Which occupied and virtual blocks of T1 and T2 matter: 5 electrons in 7 orbitals of BeSe⁻ at 1.98 Å

BeSe⁻, with its nuclei 1.98 Å apart along z. We keep 5 electrons in 7 localized ROHF/def2-TZVP orbitals of the doublet, and freeze the other 34. Filled in the mean field: 1 = sp(Se), 2 = π(Be–Se). Half filled: 3 = sp(Be). Empty: 4 = π*(Be–Se), 5 = outer π(Be–Se), 6 = outer hybrid(Be) − d(Se), 7 = outer π′(Be–Se). Outer orbitals lie beyond the valence shells.

H = Σ h_pq E_pq + ½ Σ (pq|rs)(E_pq E_rs − δ_qr E_ps), where E_pq = a_p†a_q + b_p†b_q, and a and b annihilate up and down electrons. Our bounds are for this finite model, defined by these rounded integrals, with h_pq = h_qp, (pq|rs) = (qp|rs) = (rs|pq) and all others zero. Repulsion integrals under 10 were replaced by their mean field. All energies are in millihartree.
h11 = −1714, h22 = −1339, h33 = −829, h44 = −854, h55 = −738, h66 = −827, h77 = −680, h13 = −33, h16 = −103, h24 = 135, h25 = −143, h27 = 158, h36 = 2, h45 = −39, h47 = −150, h57 = −45
(11|11) = 498, (11|22) = 362, (11|33) = 164, (11|44) = 228, (11|55) = 298, (11|66) = 388, (11|77) = 396, (22|22) = 367, (22|33) = 191, (22|44) = 259, (22|55) = 305, (22|66) = 364, (22|77) = 344, (33|33) = 360, (33|44) = 302, (33|55) = 185, (33|66) = 179, (33|77) = 193, (44|44) = 342, (44|55) = 236, (44|66) = 244, (44|77) = 250, (55|55) = 275, (55|66) = 301, (55|77) = 285, (66|66) = 384, (66|77) = 349, (77|77) = 365
(12|12) = 52, (14|14) = 19, (15|15) = 13, (16|16) = 42, (17|17) = 55, (24|24) = 41, (25|25) = 50, (26|26) = 74, (27|27) = 48, (34|34) = 40, (37|37) = 10, (45|45) = 13, (46|46) = 10, (47|47) = 33, (56|56) = 13, (57|57) = 12, (67|67) = 16
(11|13) = 34, (11|16) = 56, (11|24) = −76, (11|25) = 27, (11|27) = −86, (11|45) = 10, (11|47) = 74, (11|57) = 26, (22|13) = 10, (22|24) = −49, (22|25) = 59, (22|27) = −31, (22|47) = 46, (22|57) = 20, (33|13) = −21, (33|24) = 39, (33|25) = 30, (33|45) = 10, (33|47) = −42, (33|57) = 11, (44|13) = −13, (44|24) = 32, (44|25) = 46, (44|45) = 20, (44|47) = −22, (44|57) = 14, (55|24) = −29, (55|25) = 44, (55|27) = −14, (55|47) = 27, (55|57) = 17, (66|13) = 17, (66|24) = −57, (66|25) = 45, (66|27) = −37, (66|47) = 51, (66|57) = 18, (77|13) = 17, (77|16) = 15, (77|24) = −51, (77|25) = 37, (77|27) = −59, (77|47) = 53, (77|57) = 21
(12|14) = −28, (12|17) = −46, (12|26) = −47, (12|46) = 17, (13|24) = −11, (13|47) = 12, (14|17) = 26, (14|26) = 28, (14|34) = −10, (15|17) = 10, (16|27) = −14, (17|26) = 27, (17|46) = −11, (24|27) = 26, (24|47) = −30, (25|57) = 11, (26|34) = −10, (26|35) = 10, (26|46) = −21, (27|47) = −22, (34|37) = −18

We want the energy E of the lowest doublet to within 0.07, using only some blocks of the three-index conditions. A block takes each factor from one class of the mean field's orbitals: occupied (o), {1,2}; singly occupied (s), {3}; virtual (v), {4,5,6,7}. The variational 2-RDM (two-electron reduced density matrix) lower bound, or bootstrap, is a semidefinite program. Its unknowns are the one- and two-body moments (expectation values), and it minimizes ⟨H⟩ under conditions that the true state meets. The moments that it finds, the minimizer, need not be those of any state. They can be taken real, and averaged over spin rotations and the changes of orbitals' signs that leave H unchanged. For an open shell, averaging over rotations makes the program smaller but the bound weaker. We start with the sum rules ⟨N⟩ = 5, ⟨E_pq N⟩ = 5⟨E_pq⟩ and ⟨S²⟩ = ¾, and with ⟨O†O⟩ ≥ 0 for every O that removes two electrons (the P condition), adds two (Q) or moves one (G). At each step we try further conditions, shortlist them, and from that list keep the cheapest that meets the target, or else the cheapest that gains at least nine tenths as much as the best. A new block can be a matrix of its own, or share one with other blocks, which adds the entries between them. If it joins the last matrix that we kept, we count only the rise in cost.

For orbital 1, say, α1 = a1†a1, β1 = b1†b1, α1′ = 1 − α1, n1 = E11, m1 = 2 − n1, q1 = n1 − 1, S1 is its spin, and z1, s1 and d1 project on zero, single and double occupation. A configuration lists the number of electrons in each orbital. The upper bound comes from a trial state, here the lowest doublet eigenvector, at −4038.887. Its main configurations, with their weights rounded down, are 2210000 97.8%, 2012000 0.50%, 2010020 0.32%, 2010200 0.25%, 1111010 0.23%, 2011001 0.19%. Numbers are computed in floating point unless they are called proved. Proved bounds are rounded outwards. Unproved energies and gains can be off by 1 in their last digit, as we round them so that they add up. Working uses the printed numbers, an expectation value given without working uses the unrounded moments, and a 0 may be a small number rounded.

Step 1. P, Q and G give −4042.173, which leaves a gap of 3.286. We show a few of the moments, rounded, in units of 10⁻⁴. We mostly pick ones that differ a lot from the trial state's, or that a test below depends on.
moment | meaning | trial state | minimizer
d6 | orbital 6 doubly occupied | 38 | 49
q3 | excess electrons in sp(Be) | −1 | 16
q3n4 | excess electrons in sp(Be) times electrons in π*(Be–Se) | −2 | −48
S1·S3 | spin correlation of sp(Se) and sp(Be) | 0 | −45
S2·S6 | spin correlation of π(Be–Se) and orbital 6 | −30 | −43
S3·S4 | spin correlation of sp(Be) and π*(Be–Se) | 3 | 45
E31E42 | electrons from sp(Se) to sp(Be) and from π(Be–Se) to π*(Be–Se) | 251 | 807
Against the trial state, the minimizer changes the terms of H that move no electrons by +4.44. Among the others, it saves most on moving two electrons from sp(Se) and π(Be–Se) to sp(Be) and π*(Be–Se) (−1.22), then a pair from sp(Se) to orbital 6 (−1.02), then a pair from sp(Se) to outer π′(Be–Se) (−0.86).

To find the numbered tests, we scan thousands of simple three-index inequalities at the minimizer, and pick a few that it breaks, favouring short ones with a large estimated gain.

Erdahl's T2 condition is ⟨O†O + OO†⟩ ≥ 0 for any sum O of products of a creator followed by two annihilators. The three-body terms cancel.
(1) This tests a diagonal element of T2 on π(Be–Se) and orbital 6, with u = b6†a2a6, writing (u,v) for ⟨u†v + vu†⟩.
(u,u) = ⟨α2α6β6′ + α2′α6′β6⟩ = ⟨½ n6 − d6 + ⅔ S2·S6⟩ = ½(137) − 49 + ⅔(−43) ≈ −9.2, which is impossible. The trial state gives 1.7.

T1 is like T2, but for products of three annihilators.
(2) This tests a diagonal element of T1 on sp(Be) and π*(Be–Se), with u = a3b3a4.
(u,u) = ⟨α3β3α4 + α3′β3′α4′⟩ = ⟨½ − ½ q3 − ½ s3 + ½ q3n4⟩ = 5000 − ½(16) − ½(9971) + ½(−48) = −17.5, which is impossible. The trial state gives 4.1.

A condition's cost is its number of Lagrange multipliers: one for an equation or inequality, and r(r + 1)/2 for each spin block with r rows, which makes 3724 for P, Q and G. Its least eigenvalue is that of its matrix at the current minimizer, in the moments' units, with a row for each distinct product of operators. Its gain is the rise in the bound when we add it and solve again.
condition | cost | least eigenvalue | gain
T1 on ooo | 3 | 9724 | 0.000
T1 on oos | 11 | 4898 | 0.000
T1 on oov | 146 | −6.8 | 0.054
T1 on oss | 3 | 33 | 0.000
T1 on osv | 172 | −7.8 | 0.004
T1 on ovv | 606 | −2.6 | 0.006
T1 on ssv | 10 | −20 | 0.091
T1 on svv | 157 | 4837 | 0.000
T1 on vvv | 220 | 9764 | 0.000
T2 on o†oo | 39 | 19 | 0.000
T2 on o†os | 46 | −3.2 | 0.001
T2 on o†ov | 664 | 2.5 | 0.000
T2 on o†ss | 3 | −16 | 0.028
T2 on o†sv | 172 | 4836 | 0.000
T2 on o†vv | 606 | 9743 | 0.000
T2 on s†oo | 11 | 4849 | 0.000
T2 on s†os | 13 | 4956 | 0.000
T2 on s†ov | 172 | −11 | 0.004
T2 on s†ss | 1 | 5008 | 0.000
T2 on s†sv | 46 | 4917 | 0.000
T2 on s†vv | 157 | 4884 | 0.000
T2 on v†oo | 146 | 9725 | 0.000
T2 on v†os | 172 | 4890 | 0.000
T2 on v†ov | 2608 | −11 | 0.360
T2 on v†ss | 10 | 26 | 0.000
T2 on v†sv | 664 | −35 | 0.034
T2 on v†vv | 2380 | −5.1 | 0.039
We keep T2 on v†ov, and the gap falls to 2.926.

Step 2.
moment | meaning | trial state | minimizer
m1q3 | holes in sp(Se) times excess electrons in sp(Be) | 2 | −46
q3n4 | excess electrons in sp(Be) times electrons in π*(Be–Se) | −2 | −63
S1·S3 | spin correlation of sp(Se) and sp(Be) | 0 | −38
S3·S4 | spin correlation of sp(Be) and π*(Be–Se) | 3 | 41
E31E42 | electrons from sp(Se) to sp(Be) and from π(Be–Se) to π*(Be–Se) | 251 | 831

(3) This tests the amplitude for moving two electrons from sp(Se) and π(Be–Se) to sp(Be) and π*(Be–Se) with the T1 operators u = a3b3a4, v = a1a2b3 and w = b1a2a3.
(u,u) = ⟨α3β3α4 + α3′β3′α4′⟩ = ⟨½ − ½ q3 − ½ s3 + ½ q3n4⟩ = −11, which is already impossible
(v,v) = ⟨α1α2β3 + α1′α2′β3′⟩ = ⟨½ − ¼ m1 − ¼ m2 + ½ q3 + ¼ m1m2 − ¼ m1q3 − ¼ m2q3 + ⅓ S1·S2 − ⅓ S1·S3 − ⅓ S2·S3⟩ = 4932
(w,w) = ⟨β1α2α3 + β1′α2′α3′⟩ = ⟨½ − ¼ m1 − ¼ m2 + ½ q3 + ¼ m1m2 − ¼ m1q3 − ¼ m2q3 − ⅓ S1·S2 − ⅓ S1·S3 + ⅓ S2·S3⟩ = 4921
(u,v) = ⟨−a3†a4†a2a1⟩ = ⟨−⅙ E31E42 + ⅙ E41E32⟩ = −216
(u,w) = ⟨a4†b3†b1a2⟩ = ⟨⅓ E31E42 + ⅙ E41E32⟩ = 199
(v,w) = ⟨−a1†b3†b1a3⟩ = ⟨⅔ S1·S3⟩ = −25
For O = 20u + v − w, (O,O) = 400(−11) + 4932 + 4921 + 40(−216) − 40(199) − 2(−25) = −11097, which is impossible. The trial state gives 6448.

(4) This tests the amplitude for moving two electrons from sp(Se) and π(Be–Se) to sp(Be) and π*(Be–Se) with the T2 operators u = E13a3 and v = E42a3.
(u,u) = ⟨½ − ½ q3 − ½ s3 + ½ m1q3⟩ = 5000 − ½(−6) − ½(9966) + ½(−46) = −3, which is already impossible
(v,v) = ⟨1 − ½ m2 + q3 − ½ n4 − ½ m2q3 + ½ m2n4 − ½ q3n4 − 2 S2·S4⟩ = 10000 − ½(403) + (−6) − ½(250) − ½(−35) + ½(390) − ½(−63) − 2(−28) = 9967.5
(u,v) = ⟨½ E31E42⟩ = ½(831) = 415.5
For O = 20u − v, (O,O) = 400(−3) + 9967.5 − 40(415.5) = −7852.5, which is impossible. The trial state gives 7394.

From here on we list a block on its own only if its least eigenvalue is negative, and among the six lowest for single blocks. We try only a few shared matrices: up to five that add a block to the last matrix that we kept and, from step 3, up to two that pair new blocks of the other type, T1 or T2. Where there are more to choose from, we compare their least eigenvalues, and favour low ones. We solve with 31 conditions, and list 11.
condition | cost | least eigenvalue | gain
T1 on osv | 172 | −9.9 | 0.005
T1 on ssv | 10 | −13 | 0.033
T2 on o†ss | 3 | −2.8 | 0.001
T2 on s†ov | 172 | −9.3 | 0.003
T2 on v†sv | 664 | −32 | 0.027
T2 on v†vv | 2380 | −2.2 | 0.007
T2 on v†ov and o†ov in one matrix | 3224 | −3.3 | 0.129
T2 on v†ov and o†vv in one matrix | 3038 | −13 | 0.358
T2 on v†ov and s†ov in one matrix | 1452 | −15 | 0.037
T2 on v†ov and v†sv in one matrix | 3224 | −33 | 0.078
T2 on v†ov and v†vv in one matrix | 7244 | −3.4 | 0.097
We keep T2 on v†ov and o†vv in one matrix, and the gap falls to 2.568.

Step 3.
moment | meaning | trial state | minimizer
d4 | π*(Be–Se) doubly occupied | 54 | 79
m2q3 | holes in π(Be–Se) times excess electrons in sp(Be) | 0 | −18
S1·S3 | spin correlation of sp(Se) and sp(Be) | 0 | −39
S3·S4 | spin correlation of sp(Be) and π*(Be–Se) | 3 | 44
E31E42 | electrons from sp(Se) to sp(Be) and from π(Be–Se) to π*(Be–Se) | 251 | 809

(5) This tests the spins and occupations of sp(Be) and π*(Be–Se) with the T2 operators u = E43a4, v = n4a3 and w = E73a7.
(u,u) = ⟨n4 − d4 − 2 S3·S4⟩ = 251 − 79 − 2(44) = 84
(v,v) = ⟨n4 + 2 d4⟩ = 251 + 2(79) = 409
(w,w) = ⟨n7 − d7 − 2 S3·S7⟩ = 81 − 21 − 2(15) = 30
(u,v) = ⟨−½ n4 − d4⟩ = −½(251) − 79 = −204.5
(u,w) = ⟨¼ n4n7 + S4·S7⟩ = ¼(52) + (−18) = −5
(v,w) = ⟨−½ n4n7⟩ = −½(52) = −26
For O = 4u + 2v + w, (O,O) = 16(84) + 4(409) + 30 + 16(−204.5) + 8(−5) + 4(−26) = −406, which is impossible. The trial state gives 580.

(6) This tests the amplitude for moving two electrons from sp(Se) and π(Be–Se) to sp(Be) and π*(Be–Se) with the T2 operators u = b2†a3b3, v = b4†a1b3 and w = b4†b1a3.
(u,u) = ⟨β2′α3β3 + β2α3′β3′⟩ = ⟨½ − ½ q3 − ½ s3 + ½ m2q3⟩ = 5
(v,v) = ⟨α1β3β4′ + α1′β3′β4⟩ = ⟨½ − ¼ m1 + ½ q3 − ¼ n4 − ¼ m1q3 + ¼ m1n4 − ¼ q3n4 − ⅓ S1·S3 + ⅓ S1·S4 − ⅓ S3·S4⟩ = 4948
(w,w) = ⟨β1α3β4′ + β1′α3′β4⟩ = ⟨½ − ¼ m1 + ½ q3 − ¼ n4 − ¼ m1q3 + ¼ m1n4 − ¼ q3n4 − ⅓ S1·S3 − ⅓ S1·S4 + ⅓ S3·S4⟩ = 4991
(u,v) = ⟨−a3†b4†b2a1⟩ = ⟨−⅓ E31E42 − ⅙ E41E32⟩ = −197
(u,w) = ⟨b3†b4†b2b1⟩ = ⟨⅙ E31E42 − ⅙ E41E32⟩ = 208
(v,w) = ⟨−a1†b3†b1a3⟩ = ⟨⅔ S1·S3⟩ = −26
For O = 20u + v − w, (O,O) = 400(5) + 4948 + 4991 + 40(−197) − 40(208) − 2(−26) = −4209, which is impossible. The trial state gives 7090.

We solve with 32 conditions, and list 13.
condition | cost | least eigenvalue | gain
T1 on osv | 172 | −10 | 0.006
T1 on ssv | 10 | −9.1 | 0.017
T2 on o†os | 46 | −3.3 | 0.001
T2 on s†ov | 172 | −15 | 0.007
T2 on v†sv | 664 | −37 | 0.026
T2 on v†vv | 2380 | −0.80 | 0.001
T2 on v†ov, o†vv and o†oo in one matrix | 895 | −15 | 0.178
T2 on v†ov, o†vv and o†os in one matrix | 990 | −7.9 | 0.077
T2 on v†ov, o†vv and s†ov in one matrix | 2060 | −23 | 0.060
T2 on v†ov, o†vv and v†sv in one matrix | 4440 | −46 | 0.204
T2 on v†ov, o†vv and v†vv in one matrix | 9580 | −4.4 | 0.188
T1 on oos and ssv in one matrix | 37 | −26 | 0.128
T1 on osv and ovv in one matrix | 1386 | −14 | 0.044
We keep T2 on v†ov, o†vv and v†sv in one matrix, and the gap falls to 2.364.

Step 4.
moment | meaning | trial state | minimizer
z1 | sp(Se) empty | 21 | 32
S1·S3 | spin correlation of sp(Se) and sp(Be) | 0 | −48
S2·S3 | spin correlation of π(Be–Se) and sp(Be) | −2 | 35
E42 | an electron from π(Be–Se) to π*(Be–Se) | 397 | 469
E31E42 | electrons from sp(Se) to sp(Be) and from π(Be–Se) to π*(Be–Se) | 251 | 801
Against the trial state, the minimizer changes the terms of H that move no electrons by +4.00. Among the others, it saves most on moving two electrons from sp(Se) and π(Be–Se) to sp(Be) and π*(Be–Se) (−1.21), then an electron from π(Be–Se) to π*(Be–Se) (−0.65), then a pair from sp(Se) to outer π′(Be–Se) (−0.63).

(7) This tests the spins and occupations of sp(Se), sp(Be) and outer π′(Be–Se) with the T2 operators u = b1†a1a3, v = b7†a3a7 and w = b4†a3a4.
(u,u) = ⟨α1β1′α3 + α1′β1α3′⟩ = ⟨½ m1 − z1 + ⅔ S1·S3⟩ = ½(111) − 32 + ⅔(−48) = −8.5, which is already impossible
(v,v) = ⟨α3α7β7′ + α3′α7′β7⟩ = ⟨½ n7 − d7 + ⅔ S3·S7⟩ = ½(82) − 21 + ⅔(−7) ≈ 15.3
(w,w) = ⟨α3α4β4′ + α3′α4′β4⟩ = ⟨½ n4 − d4 + ⅔ S3·S4⟩ = ½(245) − 75 + ⅔(19) ≈ 60
(u,v) = ⟨a1†b7†b1a7⟩ = ⟨−⅔ S1·S7⟩ = −⅔(−11) ≈ 7.3
(u,w) = ⟨a1†b4†b1a4⟩ = ⟨−⅔ S1·S4⟩ = −⅔(−20) ≈ 13.3
(v,w) = ⟨−a4†b7†b4a7⟩ = ⟨⅔ S4·S7⟩ = ⅔(−18) = −12
For O = 4u − 2v − w, (O,O) = 16(−8.5) + 4(15.3) + 60 − 16(7.3) − 8(13.3) + 4(−12) = −286, which is impossible. The trial state gives 224.

We solve with 31 conditions, and list 13.
condition | cost | least eigenvalue | gain
T1 on osv | 172 | −2.3 | 0.000
T1 on ovv | 606 | −1.3 | 0.004
T1 on ssv | 10 | −8.8 | 0.015
T2 on o†os | 46 | −9.1 | 0.006
T2 on s†ov | 172 | −2.4 | 0.001
T2 on v†vv | 2380 | −0.17 | 0.000
T2 on v†ov, o†vv, v†sv and o†oo in one matrix | 1183 | −17 | 0.231
T2 on v†ov, o†vv, v†sv and o†os in one matrix | 1310 | −17 | 0.094
T2 on v†ov, o†vv, v†sv and s†ov in one matrix | 2700 | −13 | 0.057
T2 on v†ov, o†vv, v†sv and s†vv in one matrix | 2565 | −4.3 | 0.178
T2 on v†ov, o†vv, v†sv and v†vv in one matrix | 12012 | −6.9 | 0.200
T1 on oos and ssv in one matrix | 37 | −25 | 0.111
T1 on ovv and ssv in one matrix | 744 | −14 | 0.036
We keep T2 on v†ov, o†vv, v†sv and o†oo in one matrix, and the gap falls to 2.133.

Step 5.
moment | meaning | trial state | minimizer
m1q3 | holes in sp(Se) times excess electrons in sp(Be) | 2 | −32
S1·S3 | spin correlation of sp(Se) and sp(Be) | 0 | −43
S2·S3 | spin correlation of π(Be–Se) and sp(Be) | −2 | 41
E42 | an electron from π(Be–Se) to π*(Be–Se) | 397 | 455
E31E42 | electrons from sp(Se) to sp(Be) and from π(Be–Se) to π*(Be–Se) | 251 | 786

T2′ extends T2 by letting each of its two squares add its own single annihilators, on any of the same orbitals, to O.
(8) This tests the amplitude for moving two electrons from sp(Se) and π(Be–Se) to sp(Be) and π*(Be–Se) with the T2′ operators u = E13a3, v = q3a6 and w = E42a3.
(u,u) = ⟨½ − ½ q3 − ½ s3 + ½ m1q3⟩ = 5000 − ½(13) − ½(9965) + ½(−32) = −5, which is already impossible
(v,v) = ⟨1 − s3⟩ = 10000 − 9965 = 35
(w,w) = ⟨1 − ½ m2 + q3 − ½ n4 − ½ m2q3 + ½ m2n4 − ½ q3n4 − 2 S2·S4⟩ = 10000 − ½(414) + 13 − ½(242) − ½(−2) + ½(375) − ½(−41) − 2(−24) = 9942
(u,v) = ⟨−E13E63⟩ = −14
(u,w) = ⟨½ E31E42⟩ = ½(786) = 393
(v,w) = ⟨−½ E42E63⟩ = −½(−183) = 91.5
For O = 20u + 4v − w, (O,O) = 400(−5) + 16(35) + 9942 + 160(−14) − 40(393) − 8(91.5) = −10190, which is impossible. The trial state gives 7311.

We solve with 30 conditions, and list 12.
condition | cost | least eigenvalue | gain
T1 on osv | 172 | −6.8 | 0.002
T1 on ssv | 10 | −9.5 | 0.026
T2 on o†os | 46 | −3.8 | 0.002
T2 on o†ss | 3 | −4.7 | 0.004
T2 on s†ov | 172 | −3.6 | 0.001
T2 on v†ov, o†vv, v†sv, o†oo and o†os in one matrix | 1382 | −23 | 0.117
T2 on v†ov, o†vv, v†sv, o†oo and o†ss in one matrix | 275 | −14 | 0.021
T2 on v†ov, o†vv, v†sv, o†oo and o†sv in one matrix | 2844 | −5.6 | 0.186
T2 on v†ov, o†vv, v†sv, o†oo and s†ov in one matrix | 2844 | −15 | 0.117
T2 on v†ov, o†vv, v†sv, o†oo and v†vv in one matrix | 12572 | −7.3 | 0.205
T1 on oos and ssv in one matrix | 37 | −25 | 0.154
T1 on ovv and ssv in one matrix | 744 | −15 | 0.047
The last addition has raised the gain of T1 on oos and ssv in one matrix from 0.111 to 0.154. We keep T2 on v†ov, o†vv, v†sv, o†oo and o†sv in one matrix, and the gap falls to 1.947.

Step 6.
moment | meaning | trial state | minimizer
q3n4 | excess electrons in sp(Be) times electrons in π*(Be–Se) | −2 | −41
S1·S3 | spin correlation of sp(Se) and sp(Be) | 0 | −47
S2·S3 | spin correlation of π(Be–Se) and sp(Be) | −2 | 44
E31 | an electron from sp(Se) to sp(Be) | −56 | −219
E31E42 | electrons from sp(Se) to sp(Be) and from π(Be–Se) to π*(Be–Se) | 251 | 700

(9) This tests the amplitude for moving two electrons from sp(Se) and π(Be–Se) to sp(Be) and π*(Be–Se) with the T1 operators u = a3b3a4, v = a1b3a4 and w = b1a2a3.
(u,u) = ⟨α3β3α4 + α3′β3′α4′⟩ = ⟨½ − ½ q3 − ½ s3 + ½ q3n4⟩ = −12, which is already impossible
(v,v) = ⟨α1β3α4 + α1′β3′α4′⟩ = ⟨¼ m1 + ¼ n4 − ¼ m1q3 − ¼ m1n4 + ¼ q3n4 − ⅓ S1·S3 + ⅓ S1·S4 − ⅓ S3·S4⟩ = 62
(w,w) = ⟨β1α2α3 + β1′α2′α3′⟩ = ⟨½ − ¼ m1 − ¼ m2 + ½ q3 + ¼ m1m2 − ¼ m1q3 − ¼ m2q3 − ⅓ S1·S2 − ⅓ S1·S3 + ⅓ S2·S3⟩ = 4937
(u,v) = ⟨−a3†a1 + a3†a1β3 + a3†a1α4⟩ = ⟨−½ E31 + ½ E31n3 + ⅙ E31n4 − ⅙ E41E34⟩ = 16
(u,w) = ⟨a4†b3†b1a2⟩ = ⟨⅓ E31E42 + ⅙ E41E32⟩ = 179
(v,w) = 0
For O = 20u − 4v − w, (O,O) = 400(−12) + 16(62) + 4937 − 160(16) − 40(179) + 8(0) = −8591, which is impossible. The trial state gives 4315.

We solve with 29 conditions, and list 13.
condition | cost | least eigenvalue | gain
T1 on oov | 146 | −0.23 | 0.000
T1 on osv | 172 | −7.1 | 0.002
T1 on ssv | 10 | −12 | 0.036
T2 on o†os | 46 | −5.3 | 0.001
T2 on o†ss | 3 | −5.4 | 0.004
T2 on s†ov | 172 | −4.1 | 0.001
T2 on v†ov, o†vv, v†sv, o†oo, o†sv and o†os in one matrix | 1542 | −32 | 0.108
T2 on v†ov, o†vv, v†sv, o†oo, o†sv and o†ss in one matrix | 307 | −12 | 0.025
T2 on v†ov, o†vv, v†sv, o†oo, o†sv and s†os in one matrix | 761 | −17 | 0.223
T2 on v†ov, o†vv, v†sv, o†oo, o†sv and s†ov in one matrix | 3164 | −18 | 0.143
T2 on v†ov, o†vv, v†sv, o†oo, o†sv and v†ss in one matrix | 618 | −8.5 | 0.027
T1 on oos and ssv in one matrix | 37 | −25 | 0.137
T1 on osv and ssv in one matrix | 246 | −18 | 0.083
We keep T2 on v†ov, o†vv, v†sv, o†oo, o†sv and s†os in one matrix, and the gap falls to 1.724.

Step 7.
moment | meaning | trial state | minimizer
q3n4 | excess electrons in sp(Be) times electrons in π*(Be–Se) | −2 | −36
S1·S3 | spin correlation of sp(Se) and sp(Be) | 0 | −57
S2·S3 | spin correlation of π(Be–Se) and sp(Be) | −2 | 58
E31 | an electron from sp(Se) to sp(Be) | −56 | −256
E42 | an electron from π(Be–Se) to π*(Be–Se) | 397 | 517
Against the trial state, the minimizer changes the terms of H that move no electrons by +3.90. Among the others, it saves most on moving an electron from π(Be–Se) to π*(Be–Se) (−0.90), then two electrons from sp(Se) and π(Be–Se) to sp(Be) and π*(Be–Se) (−0.69), then an electron from sp(Se) to sp(Be) (−0.47).

(10) This tests the amplitude for moving an electron from sp(Se) to sp(Be) with the T1 operators u = a3b3a4, v = a1b3a4 and w = b1a3a4.
(u,u) = ⟨α3β3α4 + α3′β3′α4′⟩ = ⟨½ − ½ q3 − ½ s3 + ½ q3n4⟩ = −1, which is already impossible
(v,v) = ⟨α1β3α4 + α1′β3′α4′⟩ = ⟨¼ m1 + ¼ n4 − ¼ m1q3 − ¼ m1n4 + ¼ q3n4 − ⅓ S1·S3 + ⅓ S1·S4 − ⅓ S3·S4⟩ = 65
(w,w) = ⟨β1α3α4 + β1′α3′α4′⟩ = ⟨¼ m1 + ¼ n4 − ¼ m1q3 − ¼ m1n4 + ¼ q3n4 − ⅓ S1·S3 − ⅓ S1·S4 + ⅓ S3·S4⟩ = 89
(u,v) = ⟨−a3†a1 + a3†a1β3 + a3†a1α4⟩ = ⟨−½ E31 + ½ E31n3 + ⅙ E31n4 − ⅙ E41E34⟩ = 32
(u,w) = ⟨b3†b1 − b3†b1α3 − b3†b1α4⟩ = ⟨½ E31 − ½ E31n3 − ⅓ E31n4 − ⅙ E41E34⟩ = −33
(v,w) = ⟨−a1†b3†b1a3⟩ = ⟨⅔ S1·S3⟩ = −38
For O = 5u − v + w, (O,O) = 25(−1) + 65 + 89 − 10(32) + 10(−33) − 2(−38) = −445, which is impossible. The trial state gives 168.

We solve with 28 conditions, and list 11.
condition | cost | least eigenvalue | gain
T1 on osv | 172 | −20 | 0.016
T1 on ssv | 10 | −1.0 | 0.001
T2 on o†os | 46 | −28 | 0.009
T2 on s†ov | 172 | −14 | 0.009
T2 on v†ov, o†vv, v†sv, o†oo, o†sv, s†os and o†os in one matrix | 1582 | −53 | 0.230
T2 on v†ov, o†vv, v†sv, o†oo, o†sv, s†os and o†ov in one matrix | 6808 | −12 | 0.467
T2 on v†ov, o†vv, v†sv, o†oo, o†sv, s†os and o†ss in one matrix | 315 | −8.5 | 0.010
T2 on v†ov, o†vv, v†sv, o†oo, o†sv, s†os and s†ov in one matrix | 3244 | −27 | 0.196
T2 on v†ov, o†vv, v†sv, o†oo, o†sv, s†os and v†ss in one matrix | 634 | −24 | 0.077
T1 on osv and svv in one matrix | 633 | −26 | 0.022
T1 on oos and osv in one matrix | 255 | −24 | 0.019
We keep T2 on v†ov, o†vv, v†sv, o†oo, o†sv, s†os and o†ov in one matrix, and the gap falls to 1.257.

We stop here, at our limit of seven steps.

These seven additions cost 21682, and fall short of the target. For comparison, P, Q and G would leave 1.786 with all of T1 at a cost of 6958, or 0.105 with all of T2′ at a cost of 74781.

For the member of the multiplet with Sz = S, which S₊ annihilates, instead of the average over rotations, P, Q and G alone would cost 10675 and leave an energy gap of 1.921.

For the conditions that we kept, the Lagrange multipliers write H as a constant plus terms with nonnegative expectation values (a sum-of-squares certificate, too long to print). Rounding them and the trial state, checking in exact arithmetic and rounding the result outwards proves −4040.144 ≤ E ≤ −4038.886.
Evaluating the certificate in the trial state shows where the remaining gap is, rounded so as to add up: 0.116 in P, 0.072 in Q, 0.520 in G and 0.549 in T2 on v†ov, o†vv, v†sv, o†oo, o†sv, s†os and o†ov in one matrix.